A sum of squares for eight Majorana fermions with seven couplings

The γᵢ are Hermitian, with γᵢγⱼ + γⱼγᵢ = 2δᵢⱼ, and act on 16 states, of both fermion parities. A string is a Hermitian product such as iγ₁γ₂, and squares to 1. Enclose the lowest eigenvalue E₀ of
  (a) H = −iγ₁γ₄ + iγ₅γ₇ + 2γ₁γ₂γ₇γ₈ + 2γ₁γ₃γ₅γ₆ + γ₁γ₃γ₅γ₈ + 2γ₁γ₃γ₆γ₈ + γ₂γ₅γ₇γ₈
  (b) H = iγ₁γ₄ − iγ₅γ₇ − γ₁γ₂γ₇γ₈ + γ₁γ₃γ₅γ₆ + γ₁γ₃γ₅γ₈ − γ₁γ₃γ₆γ₈ + γ₂γ₅γ₇γ₈

Bounds are rounded outwards (lower ones down, upper ones up). Unless stated otherwise, percentages come from the rounded numbers as printed.

(a) Giving each term its own lowest eigenvalue, E₀ ≥ −10. The aim is to write the energy as a constant plus squares A†A, whose means cannot be negative. Take
  A₁ = 10 − 3iγ₁γ₄ + 3γ₁γ₃γ₅γ₆ + 3γ₁γ₃γ₅γ₈ + 6γ₁γ₃γ₆γ₈ + iγ₂γ₈
    A₁² = 164 − 60iγ₁γ₄ + 60γ₁γ₃γ₅γ₆ + 60γ₁γ₃γ₅γ₈ + 120γ₁γ₃γ₆γ₈ + 20iγ₂γ₈ − 6γ₁γ₂γ₄γ₈ − 6iγ₁γ₂γ₃γ₅γ₆γ₈
  A₂ = 11 + 5iγ₅γ₇ + 11γ₁γ₂γ₇γ₈ + 2γ₂γ₅γ₇γ₈ − 3γ₁γ₅ − iγ₂γ₈ + 3iγ₁γ₃γ₆γ₇ − 4γ₂γ₃γ₅γ₆γ₇γ₈
    A₂†A₂ = 306 + 114iγ₅γ₇ + 230γ₁γ₂γ₇γ₈ + 120γ₂γ₅γ₇γ₈ − 42iγ₂γ₈ + 8iγ₁γ₇ + 118γ₁γ₃γ₅γ₆ + 12iγ₁γ₂γ₃γ₅γ₆γ₈
Let W = 2A₁² + A₂†A₂, and compare it with the energy term by term:
operator | coefficient in W | in 120H
iγ₁γ₄ | 2·(−60) = −120 | −120
iγ₅γ₇ | 114 | 120
γ₁γ₂γ₇γ₈ | 230 | 240
γ₁γ₃γ₅γ₆ | 2·60 + 118 = 238 | 240
γ₁γ₃γ₅γ₈ | 2·60 = 120 | 120
γ₁γ₃γ₆γ₈ | 2·120 = 240 | 240
γ₂γ₅γ₇γ₈ | 120 | 120
iγ₂γ₈ | 2·20 − 42 = −2 | 0
γ₁γ₂γ₄γ₈ | 2·(−6) = −12 | 0
iγ₁γ₂γ₃γ₅γ₆γ₈ | 2·(−6) + 12 = 0 | 0
iγ₁γ₇ | 8 | 0
1 | 2·164 + 306 = 634 | 0
So 120H = W − 634 + 6iγ₅γ₇ + 10γ₁γ₂γ₇γ₈ + 2γ₁γ₃γ₅γ₆ + 2iγ₂γ₈ + 12γ₁γ₂γ₄γ₈ − 8iγ₁γ₇. As ⟨W⟩ ≥ 0 and no string's mean exceeds 1 in size, E₀ ≥ (−634 − 6 − 10 − 2 − 2 − 12 − 8)/120 = −337/60 ≥ −5.6167.

For an upper bound, start from the uniform mixture with iγ₁γ₄ = 1, iγ₅γ₇ = iγ₂γ₈ = −1. With c = cos θ and s = sin θ, U = exp(iθG/2) has U†PU = cP + i·sPG if P anticommutes with G. Apply U in turn for
  G = γ₃γ₄γ₆γ₈, c₁ = 21/29, s₁ = 20/29
  G = γ₁γ₂γ₅γ₈, c₂ = 4/5, s₂ = −3/5
  G = γ₁γ₃γ₆γ₇, c₃ = 12/13, s₃ = −5/13
  G = γ₁γ₃γ₇γ₈, c₄ = 40/41, s₄ = 9/41
Only products of the fixed strings have nonzero means in the starting state, so ⟨iγ₁γ₄⟩ = c₁c₂c₃c₄ = 8064/15457, ⟨iγ₅γ₇⟩ = −c₂c₃c₄ = −384/533, ⟨γ₁γ₂γ₇γ₈⟩ = s₂c₄ = −24/41, ⟨γ₁γ₃γ₅γ₆⟩ = c₂s₃ = −4/13, ⟨γ₁γ₃γ₅γ₈⟩ = −c₂c₃s₄ = −432/2665, ⟨γ₁γ₃γ₆γ₈⟩ = −s₁c₃c₄ = −9600/15457, ⟨γ₂γ₅γ₇γ₈⟩ = −c₁c₂c₃ = −1008/1885. This gives ⟨H⟩ = −8064/15457 − 384/533 + 2·(−24/41) + 2·(−4/13) − 432/2665 + 2·(−9600/15457) − 1008/1885 ≤ −4.9672.

Hence −5.6167 ≤ E₀ ≤ −4.9672, a gap of 13% of the trial energy's depth below the spectrum's mean (at 0). Numerically (uncertified) E₀ ≈ −5.3638, so the upper bound has 61% of the slack. Of the unrounded lower bound's slack in the ground state, in shares rounded to add up, the squares in turn hold 24%, 6%, and the leftover terms 70%.

(b) Term by term, E₀ ≥ −7. Take
  A₁ = 1 + 4γ₁γ₃γ₅γ₆ + γ₅γ₈ + γ₆γ₈ − iγ₃γ₄γ₅γ₆ + iγ₁γ₃γ₆γ₇ + γ₁γ₂γ₃γ₆γ₇γ₈ − γ₂γ₃γ₅γ₆γ₇γ₈
    A₁†A₁ = 23 + 8γ₁γ₃γ₅γ₆ − 8γ₁γ₃γ₆γ₈ + 8γ₁γ₃γ₅γ₈ + 8iγ₁γ₄ − 8iγ₅γ₇ + 8γ₂γ₅γ₇γ₈ − 8γ₁γ₂γ₇γ₈ − 2iγ₁γ₃γ₅γ₆γ₇γ₈ − 2γ₂γ₃γ₆γ₇ − 2γ₁γ₂γ₃γ₇ + 2γ₂γ₃γ₅γ₇ + 2γ₁γ₄γ₅γ₇ − 2iγ₁γ₂γ₄γ₅γ₇γ₈ + 2iγ₂γ₈
  A₂ = 7 − 6iγ₂γ₈ − 3iγ₁γ₂γ₅γ₈ + 3iγ₁γ₃γ₇γ₈ − 3γ₂γ₃γ₅γ₇ + 4γ₂γ₃γ₆γ₇ + 2γ₁γ₂γ₃γ₅γ₆γ₇
    A₂†A₂ = 132 − 84iγ₂γ₈ − 60γ₂γ₃γ₅γ₇ + 56γ₂γ₃γ₆γ₇ + 36γ₁γ₂γ₃γ₇ + 48iγ₁γ₃γ₅γ₆γ₇γ₈
  A₃ = 5iγ₁γ₄ + 3iγ₅γ₇ + 2γ₁γ₃γ₅γ₈ − γ₁γ₃γ₆γ₈ − 3γ₂γ₅γ₇γ₈
    A₃² = 48 − 30γ₁γ₄γ₅γ₇ + 30iγ₁γ₂γ₄γ₅γ₇γ₈ + 6iγ₁γ₃γ₅γ₆γ₇γ₈ + 18iγ₂γ₈ + 12γ₁γ₂γ₃γ₇
Let W = 30A₁†A₁ + A₂†A₂ + 2A₃²:
operator | in W | in 240H
iγ₁γ₄ | 30·8 = 240 | 240
iγ₅γ₇ | 30·(−8) = −240 | −240
γ₁γ₂γ₇γ₈ | 30·(−8) = −240 | −240
γ₁γ₃γ₅γ₆ | 30·8 = 240 | 240
γ₁γ₃γ₅γ₈ | 30·8 = 240 | 240
γ₁γ₃γ₆γ₈ | 30·(−8) = −240 | −240
γ₂γ₅γ₇γ₈ | 30·8 = 240 | 240
iγ₁γ₃γ₅γ₆γ₇γ₈ | 30·(−2) + 48 + 2·6 = 0 | 0
γ₂γ₃γ₆γ₇ | 30·(−2) + 56 = −4 | 0
γ₁γ₂γ₃γ₇ | 30·(−2) + 36 + 2·12 = 0 | 0
γ₂γ₃γ₅γ₇ | 30·2 − 60 = 0 | 0
γ₁γ₄γ₅γ₇ | 30·2 + 2·(−30) = 0 | 0
iγ₁γ₂γ₄γ₅γ₇γ₈ | 30·(−2) + 2·30 = 0 | 0
iγ₂γ₈ | 30·2 − 84 + 2·18 = 12 | 0
1 | 30·23 + 132 + 2·48 = 918 | 0
So 240H = W − 918 + 4γ₂γ₃γ₆γ₇ − 12iγ₂γ₈. Thus E₀ ≥ (−918 − 4 − 12)/240 = −467/120 ≥ −3.8917.

For an upper bound, start from the uniform mixture with iγ₁γ₄ = −1, iγ₅γ₇ = iγ₂γ₈ = 1. Apply U in turn for
  G = γ₃γ₄γ₆γ₈, c₁ = 15/17, s₁ = 8/17
  G = γ₁γ₃γ₇γ₈, c₂ = 12/13, s₂ = −5/13
  G = γ₁γ₂γ₅γ₈, c₃ = 24/25, s₃ = −7/25
  G = γ₁γ₃γ₆γ₇, c₄ = 24/25, s₄ = 7/25
Then ⟨iγ₁γ₄⟩ = −c₁c₂c₃c₄ = −20736/27625, ⟨iγ₅γ₇⟩ = c₂c₃c₄ = 6912/8125, ⟨γ₁γ₂γ₇γ₈⟩ = −c₂s₃ = 84/325, ⟨γ₁γ₃γ₅γ₆⟩ = −c₂c₃s₄ = −2016/8125, ⟨γ₁γ₃γ₅γ₈⟩ = s₂c₃ = −24/65, ⟨γ₁γ₃γ₆γ₈⟩ = s₁c₂c₄ = 2304/5525, ⟨γ₂γ₅γ₇γ₈⟩ = −c₁c₃c₄ = −1728/2125. This gives ⟨H⟩ = −20736/27625 − 6912/8125 − 84/325 − 2016/8125 − 24/65 − 2304/5525 − 1728/2125 ≤ −3.7073.

Hence −3.8917 ≤ E₀ ≤ −3.7073, a gap of 5.0% of the trial energy's depth below the spectrum's mean (at 0). Numerically E₀ ≈ −3.8284, so the upper bound has 66% of the slack. The squares hold 6%, 12%, 42%, and the leftover terms 40%.